Bounds on ground-state properties from bounds on energies: the cyclopropylmethyl radical with its C1–H6 bond stretched to 1.45 Å, in STO-3G

The cyclopropylmethyl radical (C₄H₇, SMILES [CH2]C1CC1, with its heavy atoms numbered from the left), with its C1–H6 bond stretched from 1.07 to 1.45 Å. Its nuclei are fixed at these points, in Å:
C1 −1.546 −0.175 0
C2 −0.272 0.476 0
C3 0.914 −0.137 0.743
C4 0.914 −0.137 −0.743
H5 −1.61 −1.246 0
H6 −2.776 0.594 0
H7 −0.31 1.559 0
H8 1.575 0.538 1.264
H9 0.744 −1.072 1.253
H10 1.575 0.538 −1.264
H11 0.744 −1.072 −1.253
We keep 23 electrons in 23 localized ROHF/STO-3G orbitals of the doublet, and freeze 8 core electrons. Filled in Hartree–Fock: 1 = σ(C1–C2), 2 = σ(C1–H5), 3 = σ(C1–H6), 4 = σ(C2–C3), 5 = σ(C2–C4), 6 = σ(C2–H7), 7 = σ(C3–C4), 8 = σ(C3–H8), 9 = σ(C3–H9), 10 = σ(C4–H10), 11 = σ(C4–H11). Half filled: 12 = p(C1). Empty: 13 = σ*(C1–C2), 14 = σ*(C1–H5), 15 = σ*(C1–H6), 16 = σ*(C2–C3), 17 = σ*(C2–C4), 18 = σ*(C2–H7), 19 = σ*(C3–C4), 20 = σ*(C3–H8), 21 = σ*(C3–H9), 22 = σ*(C4–H10), 23 = σ*(C4–H11).

H is the Hamiltonian in these orbitals, defined by its integrals rounded to doubles, and E₀ is its lowest doublet energy, in this finite basis and not the continuum. Energies are in millihartree, measured from the Hartree–Fock energy, rounded to −153.52726 hartree. Hartree–Fock means the solution that our iterations reach, which need not be the lowest. Bounds are proved, rounding errors included, and other numbers are only computed. The bounds are rounded outwards, and the windows between them come from the printed numbers. A solve can stop short of its optimum, usually by under 0.1 millihartree, so two solves of the same program can differ slightly.

A lower bound L comes from a semidefinite program that writes H − L as a sum of squares, plus terms that vanish at this electron number and spin. The P, Q and G conditions supply the squares O†O in which O is a sum of terms a_p a_q (P), of terms a†_p a†_q (Q), or of terms a†_p a_q and a constant (G). The T2′ condition supplies (C + u)†(C + u) + (C + v)(C + v)†, whose three-body parts cancel. Here C is a sum of cubic terms a†_p a_q a_r, and u and v are sums of single annihilators. We take the state with S_z = S, and use the terms of T2′ that change S_z by ½. The dual program minimizes the energy over one- and two-electron density matrices that give the vanishing terms a zero mean and no allowed square a negative one. No real state need have these relaxed density matrices.

An upper bound comes from a trial state, for which we try two or more choices of orbitals and starting point, suggested by a rough solve with T2′, and keep the most promising. Apart from the bound, we compute the state's second-order perturbation correction, from a random sample of its terms if there are too many to sum. After the rough solve, each solve starts near the trial state's density matrices or from an earlier solution, so a relaxed value that hardly affects the lower bound can stay too close to the trial state's.

A selected-CI trial state of about 1 million determinants in localized orbitals gives E₀ ≤ −279.21, and second-order perturbation theory would lower its energy by 1.6. P, Q and G give E₀ ≥ −390.09, so the window between the bounds is 110.88 wide. Adding T2′ gives E₀ ≥ −283.35, a window of 4.14.

To bound the mean of an observable A, let E(λ) be the lowest doublet energy of H + λ(A − m), where m is the trial state's mean, rounded. Every lowest doublet of H has E(λ) ≤ E₀ + λ(⟨A⟩ − m), and E₀ ≤ U = −279.21. So a lower bound L on E(λ) gives ⟨A⟩ ≥ m − (U − L)/λ if λ > 0, and ⟨A⟩ ≤ m + (U − L)/|λ| if λ < 0.

If the window is W at λ = 0 and L falls by χλ²/2, the best |λ| is √(2W/χ), which bounds ⟨A⟩ to within √(2Wχ). We estimate χ as 2σ²/Δ, where σ² is the squared norm of (A − m)ψ and Δ is its mean excitation energy, both within the determinants of the trial state ψ. Each solve also gives the relaxed mean of A, and so that of H itself, which is L − λ(relaxed mean of A − m). At the best λ this equals U. So we raise |λ| if it lies below U, and lower |λ| if it lies above. For each sign we stop when it is near U, when the relaxed mean of A is nearly at the end of its range, or after four tries.

Observable 1 is the product S·S′ of the spins in the orbitals (σ(C1–H6) ± σ*(C1–H6))/√2, which lie mostly at the bond's two ends. Its mean is −0.375 in Hartree–Fock and m = −0.490 in the trial state. The relaxed density matrices give −0.493 with P, Q and G, and −0.489 with T2′. Here σ² = 0.13 and Δ = 1100, so χ ≈ 2.4×10⁻⁴.

With P, Q and G, W ≈ 110, so we start at |λ| = 960 and expect ±0.23.
λ | relaxed mean of A | E(λ) ≥ | ⟨A⟩ | relaxed mean of H − U
960 | −0.644 | −478.71 | ≥ m − 199.50/960 ≥ −0.698 | −52
1400 | −0.675 | −553.75 | ≥ m − 274.54/1400 ≥ −0.687 | −16
−960 | 0.234 | −753.95 | ≤ m + 474.74/960 ≤ 0.005 | 220
−520 | −0.057 | −457.68 | ≤ m + 178.47/520 ≤ −0.146 | 47
−430 | −0.231 | −427.37 | ≤ m + 148.16/430 ≤ −0.145 | −37
−480 | −0.148 | −442.21 | ≤ m + 163.00/480 ≤ −0.150 | 1
So −0.687 ≤ ⟨A⟩ ≤ −0.150.

With T2′, W ≈ 4.1, so we start at |λ| = 180 and expect ±0.044.
λ | relaxed mean of A | E(λ) ≥ | ⟨A⟩ | relaxed mean of H − U
180 | −0.530 | −287.03 | ≥ m − 7.82/180 ≥ −0.534 | −0.6
−180 | −0.440 | −287.77 | ≤ m + 8.56/180 ≤ −0.442 | 0.4
So −0.534 ≤ ⟨A⟩ ≤ −0.442.

Observable 2 is the occupation of σ*(C3–C4). Its mean is 0.000 in Hartree–Fock and m = 0.031 in the trial state. The relaxed density matrices give 0.044 with P, Q and G, and 0.032 with T2′. Here σ² = 0.046 and Δ = 1700, so χ ≈ 5.4×10⁻⁵.

With P, Q and G, W ≈ 110, so we start at |λ| = 2000 and expect ±0.11.
λ | relaxed mean of A | E(λ) ≥ | ⟨A⟩ | relaxed mean of H − U
2000 | 0.008 | −414.94 | ≥ m − 135.73/2000 ≥ −0.037 | −90
5000 | 0.002 | −494.33 | ≥ m − 215.12/5000 ≥ −0.013 | −70
8900 | 0.001 | −609.32 | ≥ m − 330.11/8900 ≥ −0.007 | −63
−2000 | 1.982 | −3092.40 | ≤ m + 2813.19/2000 ≤ 1.438 | 1089
−540 | 0.663 | −462.11 | ≤ m + 182.90/540 ≤ 0.370 | 158
−330 | 0.125 | −402.97 | ≤ m + 123.76/330 ≤ 0.407 | −93
−460 | 0.332 | −425.64 | ≤ m + 146.43/460 ≤ 0.350 | −8
So −0.007 ≤ ⟨A⟩ ≤ 0.350. The lower end is no news, as A ≥ 0 in any state.

With T2′, W ≈ 4.1, so we start at |λ| = 390 and expect ±0.021.
λ | relaxed mean of A | E(λ) ≥ | ⟨A⟩ | relaxed mean of H − U
390 | 0.018 | −286.17 | ≥ m − 6.96/390 ≥ 0.013 | −1.9
530 | 0.0150 | −288.22 | ≥ m − 9.01/530 ≥ 0.014 | −0.5
−390 | 0.101 | −292.82 | ≤ m + 13.61/390 ≤ 0.066 | 13.7
−170 | 0.047 | −284.70 | ≤ m + 5.49/170 ≤ 0.064 | −2.8
−240 | 0.057 | −286.16 | ≤ m + 6.95/240 ≤ 0.060 | −0.7
So 0.014 ≤ ⟨A⟩ ≤ 0.060.

Observable 3 is the probability n↑n↓ that σ(C1–H6) holds two electrons. Its mean is 1.000 in Hartree–Fock and m = 0.955 in the trial state. The relaxed density matrices give 0.950 with P, Q and G, and 0.953 with T2′. Here σ² = 0.043 and Δ = 1000, so χ ≈ 8.6×10⁻⁵.

With P, Q and G, W ≈ 110, so we start at |λ| = 1600 and expect ±0.14.
λ | relaxed mean of A | E(λ) ≥ | ⟨A⟩ | relaxed mean of H − U
1600 | 0.004 | −1592.53 | ≥ m − 1313.32/1600 ≥ 0.134 | 208
890 | 0.011 | −918.83 | ≥ m − 639.62/890 ≥ 0.236 | 201
500 | 0.049 | −555.30 | ≥ m − 276.09/500 ≥ 0.402 | 177
290 | 0.737 | −407.32 | ≥ m − 128.11/290 ≥ 0.513 | −65
−1600 | 0.991 | −431.19 | ≤ m + 151.98/1600 ≤ 1.050 | −94
−4600 | 0.997 | −551.63 | ≤ m + 272.42/4600 ≤ 1.015 | −79
−8800 | 0.999 | −734.35 | ≤ m + 455.14/8800 ≤ 1.007 | −68
So 0.513 ≤ ⟨A⟩ ≤ 1.007. The upper end is no news, as A ≤ 1 in any state.

With T2′, W ≈ 4.1, so we start at |λ| = 310 and expect ±0.027.
λ | relaxed mean of A | E(λ) ≥ | ⟨A⟩ | relaxed mean of H − U
310 | 0.791 | −297.20 | ≥ m − 17.99/310 ≥ 0.896 | 32.8
93 | 0.939 | −284.10 | ≥ m − 4.89/93 ≥ 0.902 | −3.4
160 | 0.922 | −285.66 | ≥ m − 6.45/160 ≥ 0.914 | −1.2
180 | 0.916 | −286.37 | ≥ m − 7.16/180 ≥ 0.915 | −0.1
−310 | 0.975 | −286.74 | ≤ m + 7.53/310 ≤ 0.980 | −1.3
−390 | 0.977 | −288.43 | ≤ m + 9.22/390 ≤ 0.979 | −0.6
So 0.915 ≤ ⟨A⟩ ≤ 0.979.

Observable 4 is the ionic weight, the sum of n↑n↓ over the orbitals (σ(C1–H6) ± σ*(C1–H6))/√2, which lie mostly at the bond's two ends. Its mean is 0.500 in Hartree–Fock and m = 0.331 in the trial state. The relaxed density matrices give 0.325 with P, Q and G, and 0.330 with T2′. Here σ² = 0.22 and Δ = 1100, so χ ≈ 4.0×10⁻⁴.

With P, Q and G, W ≈ 110, so we start at |λ| = 740 and expect ±0.30.
λ | relaxed mean of A | E(λ) ≥ | ⟨A⟩ | relaxed mean of H − U
740 | 0.122 | −482.72 | ≥ m − 203.51/740 ≥ 0.055 | −49
1000 | 0.087 | −541.81 | ≥ m − 262.60/1000 ≥ 0.068 | −19
−740 | 1.129 | −633.11 | ≤ m + 353.90/740 ≤ 0.810 | 237
−390 | 0.595 | −430.22 | ≤ m + 151.01/390 ≤ 0.719 | −48
−480 | 0.810 | −462.44 | ≤ m + 183.23/480 ≤ 0.713 | 47
−440 | 0.694 | −445.59 | ≤ m + 166.38/440 ≤ 0.710 | −7
So 0.068 ≤ ⟨A⟩ ≤ 0.710.

With T2′, W ≈ 4.1, so we start at |λ| = 140 and expect ±0.057.
λ | relaxed mean of A | E(λ) ≥ | ⟨A⟩ | relaxed mean of H − U
140 | 0.275 | −287.47 | ≥ m − 8.26/140 ≥ 0.272 | −0.4
−140 | 0.392 | −287.44 | ≤ m + 8.23/140 ≤ 0.390 | 0.3
So 0.272 ≤ ⟨A⟩ ≤ 0.390.

Observable 5 is the number of electrons in the orbitals that Hartree–Fock leaves empty. Its mean is 0.000 in Hartree–Fock and m = 0.327 in the trial state. The relaxed density matrices give 0.462 with P, Q and G, and 0.343 with T2′. Here σ² = 0.61 and Δ = 1700, so χ ≈ 7.2×10⁻⁴.

With P, Q and G, W ≈ 110, so we start at |λ| = 550 and expect ±0.40.
λ | relaxed mean of A | E(λ) ≥ | ⟨A⟩ | relaxed mean of H − U
550 | 0.163 | −420.87 | ≥ m − 141.66/550 ≥ 0.069 | −51
770 | 0.123 | −461.90 | ≥ m − 182.69/770 ≥ 0.089 | −26
880 | 0.108 | −485.21 | ≥ m − 206.00/880 ≥ 0.092 | −13
−550 | 5.056 | −1277.55 | ≤ m + 998.34/550 ≤ 2.143 | 1603
−120 | 0.674 | −417.58 | ≤ m + 138.37/120 ≤ 1.481 | −97
−230 | 1.217 | −478.71 | ≤ m + 199.50/230 ≤ 1.195 | 5
So 0.092 ≤ ⟨A⟩ ≤ 1.195.

With T2′, W ≈ 4.1, so we start at |λ| = 110 and expect ±0.077.
λ | relaxed mean of A | E(λ) ≥ | ⟨A⟩ | relaxed mean of H − U
110 | 0.260 | −286.50 | ≥ m − 7.29/110 ≥ 0.260 | 0.1
−110 | 0.480 | −291.90 | ≤ m + 12.69/110 ≤ 0.443 | 4.1
−75 | 0.427 | −287.50 | ≤ m + 8.29/75 ≤ 0.438 | −0.8
So 0.260 ≤ ⟨A⟩ ≤ 0.438.

Observable 6 is the dipole moment along y, in atomic units, with the nuclei and any core included. Its mean is 0.002 in Hartree–Fock and m = 0.006 in the trial state. The relaxed density matrices give 0.006 with P, Q and G, and 0.006 with T2′. Here σ² = 8.5 and Δ = 930, so χ ≈ 0.018.

With P, Q and G, W ≈ 110, so we start at |λ| = 110 and expect ±2.0.
λ | relaxed mean of A | E(λ) ≥ | ⟨A⟩ | relaxed mean of H − U
110 | −2.082 | −504.92 | ≥ m − 225.71/110 ≥ −2.046 | 4
−110 | 2.137 | −506.56 | ≤ m + 227.35/110 ≤ 2.073 | 7
So −2.046 ≤ ⟨A⟩ ≤ 2.073.

With T2′, W ≈ 4.1, so we start at |λ| = 21 and expect ±0.38.
λ | relaxed mean of A | E(λ) ≥ | ⟨A⟩ | relaxed mean of H − U
21 | −0.397 | −287.59 | ≥ m − 8.38/21 ≥ −0.394 | 0.1
−21 | 0.410 | −287.58 | ≤ m + 8.37/21 ≤ 0.405 | 0.1
So −0.394 ≤ ⟨A⟩ ≤ 0.405.